Delsarte–Yudin and Cohn–Woo three-point bounds for 23 particles on the sphere S¹⁵ with the exponential repulsion exp(−3r)

N = 23 classical particles lie on the unit sphere in ℝ¹⁶, and r is the chord between two. The energy E sums exp(−3r) over all 253 pairs, and E₀ is its minimum.

Bounds are rounded outwards (lower ones down, upper ones up). The percentages that pairs and triples leave or close come from the printed bounds.

Write exp(−3r) as f(t), with t = x·y = 1 − r²/2. The zonal polynomials of S¹⁵ are P₁ = t, P₂ = (16t² − 1)/15, P₃ = (6t³ − t)/5, P₄ = (120t⁴ − 36t² + 1)/85, … By the addition theorem, each structure factor S_k = 1 + (2/23) Σ_pairs P_k(t) is a sum of squares. For h = Σ c_k P_k,
E = 264.5 c₀ − 11.5 h(1) + Σ_pairs (f − h) + 11.5 Σ_(k≥1) c_k S_k,
so E₀ ≥ 264.5 c₀ − 11.5 h(1) if h ≤ f and c₁, c₂, … ≥ 0.

Where should h touch f? The uniform moments are ⟨t^j⟩ = 0, 1/16, 0, … If S₁ to S_m vanished, a particle's 22 partners would have Σ t^j = 23⟨t^j⟩ − 1 = −1, 7/16, −1, … up to j = m. Rule m, the Gauss or Radau quadrature for these sums, puts w partners at each root t of a polynomial. As f's derivatives are nonnegative, its Hermite interpolant there is an h ≤ f. Each has c_k ≥ 0, and proves E₀ ≥ 11.5 Σ w f. The last column is the rule's own 1 + Σ w P_(m+1)(t), which no real configuration can make negative. All entries are calculated from the unrounded t and w.
m | polynomial | t (w) | f(t) | lower bound | S_(m+1)
1 | 22t + 1 | −1/22 (22) | 0.01306 | 3.304 | −0.42
2 | (t + 1)(112t + 3) | −1 (0.42), −0.027 (21.58) | 0.002479, 0.01358 | 3.3821 | 0.69
At m = 3, 32t² + 80t + 3 has a root outside (−1, 1). Rule 2 has S₄ = 1.7, S₅ = 0.54, S₆ = 1.4, S₇ = 0.59, S₈ = 1.4, and nothing negative up to k = 14, so by duality those degrees add nothing.

For an explicit h of degree 2, round the nodes to −1, 0, 0 (doubled where h is tangent). Calculated unrounded and shown to 7 decimals, f's divided differences are
order 0: 0.0024788, 0.0143696, 0.0143696
order 1: 0.0118908, 0.0304825
order 2: 0.0185917
h = 0.0024788 + 0.0118908(t + 1) + 0.0185917(t + 1)t
= 0.0143696 + 0.0304825t + 0.0185917t²
= 0.0155316 + 0.0304825 P₁ + 0.0174297 P₂.
Here f − h = (t + 1)t² f⁽³⁾(ξ)/6 ≥ 0, h(1) = 0.0634438 and E₀ ≥ 3.378.

Could real particles follow rule 2? Call its shells A, B. The polynomials ℓ_a = Σ ℓ_ak P_k that are 1 on shell a and 0 on the others are −0.0275 − 1.0275 P₁, 1.0275 + 1.0275 P₁. Sums of their products would be uniform averages, so a pair in shell c, at t, would carry 23 Σ ℓ_ak ℓ_bk P_k(t)/n_k − ℓ_a(1)δ_bc − ℓ_b(1)δ_ac triangles with the other sides a and b, where n_k = 1, 16 counts harmonics. The table uses the unrounded t and ℓ.
ab on c | Gram determinant | count
AA on A | −4 | 0.61
AB on A | −1.054 | −1.188
BB on A | −0.003 | 22.766
AA on B | −1.054 | −0.023
AB on B | −0.003 | 0.445
BB on B | 0.998 | 20.133
The count is negative for AB on A and AA on B. The count is positive, although a negative determinant forbids the triangle, for AA on A, BB on A and AB on B.

For three distinct particles x, y, z let u = x·y, v = x·z, p = y·z − uv and q = (1 − u²)(1 − v²). The zonal polynomials of the azimuths about x become Q₀ = 1, Q₁ = p, Q₂ = (15p² − q)/14, Q₃ = (17p³ − 3pq)/14, Q₄ = (323p⁴ − 102p²q + 3q²)/224, Q₅ = (399p⁵ − 190p³q + 15pq²)/224, … Averaged over triples, M_k[i, j] = 21⟨u^i v^j Q_k⟩ + ⟨u^(i+j) (1 − u²)^k⟩ is positive semidefinite, by the same addition theorem, and the Gram determinant requires q ≥ p². A semidefinite program adds this up to total degree D, and interval arithmetic verifies its bound.
D | moments | nearest shells t (w) with w > 0.06, uncertified | lower bound | seconds
4 | 10 | −1 (0.4), −0.09 (2.8), −0.02 (18.8) | 3.3865 | 0.06
6 | 22 | −0.92 (0.5), −0.05 (11.5), −0.0003 (10) | 3.3927 | 0.2
8 | 40 | −1 (0.1), −0.92 (0.4), −0.29 (0.8), −0.02 (20.8) | 3.4008 | 0.1
10 | 66 | −1 (0.4), −0.14 (4.4), 0 (17.3) | 3.4020 | 1.5
12 | 101 | −1 (0.4), −0.14 (4.4), 0 (17.3) | no gain | 0.8
14 | 146 | −1 (0.4), −0.14 (4.4), 0 (17.3) | no gain | 3.0

The best of 1000 numerical descents has, numerically, 2 kinds of site (12 + 11). Its pairs lie at t = −1 (×6), −1/10 (×55), 0 (×192), where f = 0.002479, 0.01168, 0.01437. Its verified energy gives 3.4020 ≤ E₀ ≤ 3.4164. Random positions average 4.4096, so the correlation energy (the amount that the upper bound saves) is 0.9932. Pairs alone leave 3.5% of the correlation energy. Triples close 12.8% of that at D = 4, 30.9% at D = 6, 54.5% at D = 8, 58.0% at D = 10, 58.0% at D = 12 and 58.0% at D = 14, leaving 1.4%.

At D = 8 the gain over pairs (uncertified) falls to 16% without M₁ and 13% without M₂. It stays above 95% without any one of q ≥ p², M₀, M₃ and M₄. At D = 10, S₁ to S₄ are 0, 0.038, 0.72, 1.6 in the relaxed optimum (where 0 means under 10⁻⁴) and 0, 0.14, 0.57, 1.8 in the trial. On the trial, the certificate's slack comes from M₂ (over 99%) and smaller terms (under 1%). No pair's slack can exceed the gap, so interval bounds on it show that a ground state has every r ≥ 0.44.